Ten impenetrable particles of unequal masses

Point particles of masses 4, 6, 1, 6, 4, 6, 4, 6, 1 and 6 keep that order in a hard box of length 1. H = −Σ(1/mᵢ)∂ᵢ², and ψ vanishes at every contact, so this is a billiard in a 10-simplex. Bound its ground energy E, in units of π².

Bounds are rounded outwards (lower ones down, upper ones up). Percentages come from the printed bounds.

Equal masses m are free fermions with E = 385/m, and adding mass lowers E, so 385/6 ≤ E ≤ 385.

Let s₀, …, s₁₀ be the gaps. Their product φ is positive, and its local energy Hφ/φ, whose minimum is a lower bound (Barta), is 1/(2s₀s₁) + 1/(3s₁s₂) + 2/(s₂s₃) + 1/(3s₃s₄) + 1/(2s₄s₅) + 1/(3s₅s₆) + 1/(2s₆s₇) + 1/(3s₇s₈) + 2/(s₈s₉) + 1/(3s₉s₁₀). Apply AM–GM with the weights (5, 2, 8, 2, 4, 3, 4, 2, 8, 3)/41. The resulting monomial is least at s = (5, 7, 10, 10, 6, 7, 7, 6, 10, 11, 3)/82, so π²E ≥ 8×41³/(3³·5⁵·6¹²·7²¹·8¹⁶·10³⁰·11¹¹·12⁶·16⁸·18⁶·20⁵)^(1/41), or E ≥ 73.72.

Dropping the kinetic energy of every (k + 1)-th particle turns it into a wall that may stand anywhere. A block between walls costs e/length², and by Hölder the blocks together cost at least (Σ∛e)³. Unequal blocks are triangles and tetrahedra, certified by finite elements. Their e and all cube roots are rounded down.

k | frozen particles | blocks' masses and e | cost
1 | 1, 3, 5, 7, 9 | (6) 1/6; (6) 1/6; (6) 1/6; (6) 1/6; (6) 1/6 | (0.550 + 0.550 + 0.550 + 0.550 + 0.550)³ ≥ 20.79
1 | 2, 4, 6, 8, 10 | (4) 1/4; (1) 1; (4) 1/4; (4) 1/4; (1) 1 | (0.629 + 1 + 0.629 + 0.629 + 1)³ ≥ 58.72
2 | 1, 4, 7, 10 | (6, 1) 2.475; (4, 6) 1.031; (6, 1) 2.475 | (1.352 + 1.010 + 1.352)³ ≥ 51.23
2 | 2, 5, 8 | (4) 1/4; (1, 6) 2.475; (6, 4) 1.031; (1, 6) 2.475 | (0.629 + 1.352 + 1.010 + 1.352)³ ≥ 81.91
2 | 3, 6, 9 | (4, 6) 1.031; (6, 4) 1.031; (4, 6) 1.031; (6) 1/6 | (1.010 + 1.010 + 1.010 + 0.550)³ ≥ 45.88
3 | 1, 5, 9 | (6, 1, 6) 4.941; (6, 4, 6) 2.662; (6) 1/6 | (1.703 + 1.385 + 0.550)³ ≥ 48.14
3 | 2, 6, 10 | (4) 1/4; (1, 6, 4) 5.857; (4, 6, 1) 5.857 | (0.629 + 1.802 + 1.802)³ ≥ 75.84
3 | 3, 7 | (4, 6) 1.031; (6, 4, 6) 2.662; (6, 1, 6) 4.941 | (1.010 + 1.385 + 1.703)³ ≥ 68.82
3 | 4, 8 | (4, 6, 1) 5.857; (4, 6, 4) 3.132; (1, 6) 2.475 | (1.802 + 1.463 + 1.352)³ ≥ 98.41

Each particle moves in k of its k + 1 rows, so E ≥ 20.79 + 58.72 ≥ 79.51, E ≥ (51.23 + 81.91 + 45.88)/2 ≥ 89.51 and E ≥ (48.14 + 75.84 + 68.82 + 98.41)/3 ≥ 97.07. From above, try Πsᵃ, with a power a for each gap.

gap | adjacent Σ1/m | a | Σ(1/m)/(2a − 1) | mean s
s₀ | 1/4 | 1 | 1/4 | 3/41.5 = 0.072
s₁ | 1/4 + 1/6 = 5/12 | 5/4 | 5/18 | 3.5/41.5 = 0.084
s₂ | 1/6 + 1 = 7/6 | 7/4 | 7/15 | 4.5/41.5 = 0.108
s₃ | 1 + 1/6 = 7/6 | 7/4 | 7/15 | 4.5/41.5 = 0.108
s₄ | 1/6 + 1/4 = 5/12 | 5/4 | 5/18 | 3.5/41.5 = 0.084
s₅ | 1/4 + 1/6 = 5/12 | 5/4 | 5/18 | 3.5/41.5 = 0.084
s₆ | 1/6 + 1/4 = 5/12 | 5/4 | 5/18 | 3.5/41.5 = 0.084
s₇ | 1/4 + 1/6 = 5/12 | 5/4 | 5/18 | 3.5/41.5 = 0.084
s₈ | 1/6 + 1 = 7/6 | 7/4 | 7/15 | 4.5/41.5 = 0.108
s₉ | 1 + 1/6 = 7/6 | 7/4 | 7/15 | 4.5/41.5 = 0.108
s₁₀ | 1/6 | 1 | 1/6 | 3/41.5 = 0.072

With Σ(2a + 1) = 41.5 and the fourth column's sum, Dirichlet's integral gives π²E ≤ 40.5×39.5×(661/180)/4. A polynomial factor improves on it:

degree | terms | E ≤ | excess over 98.41 | time
0 | 1 | 148.9 | 51% | 10 ms
1 | 11 | 146.7 | 49% | 10 ms
2 | 66 | 133.5 | 36% | 20 ms
3 | 286 | 130.1 | 32% | 0.2 s

So 98.41 ≤ E ≤ 130.1, where the lower bound is the cost of freezing particles 4 and 8, since each row is a bound by itself. The last trial state has the mean gaps (0.070, 0.082, 0.114, 0.115, 0.082, 0.082, 0.082, 0.082, 0.114, 0.114, 0.063).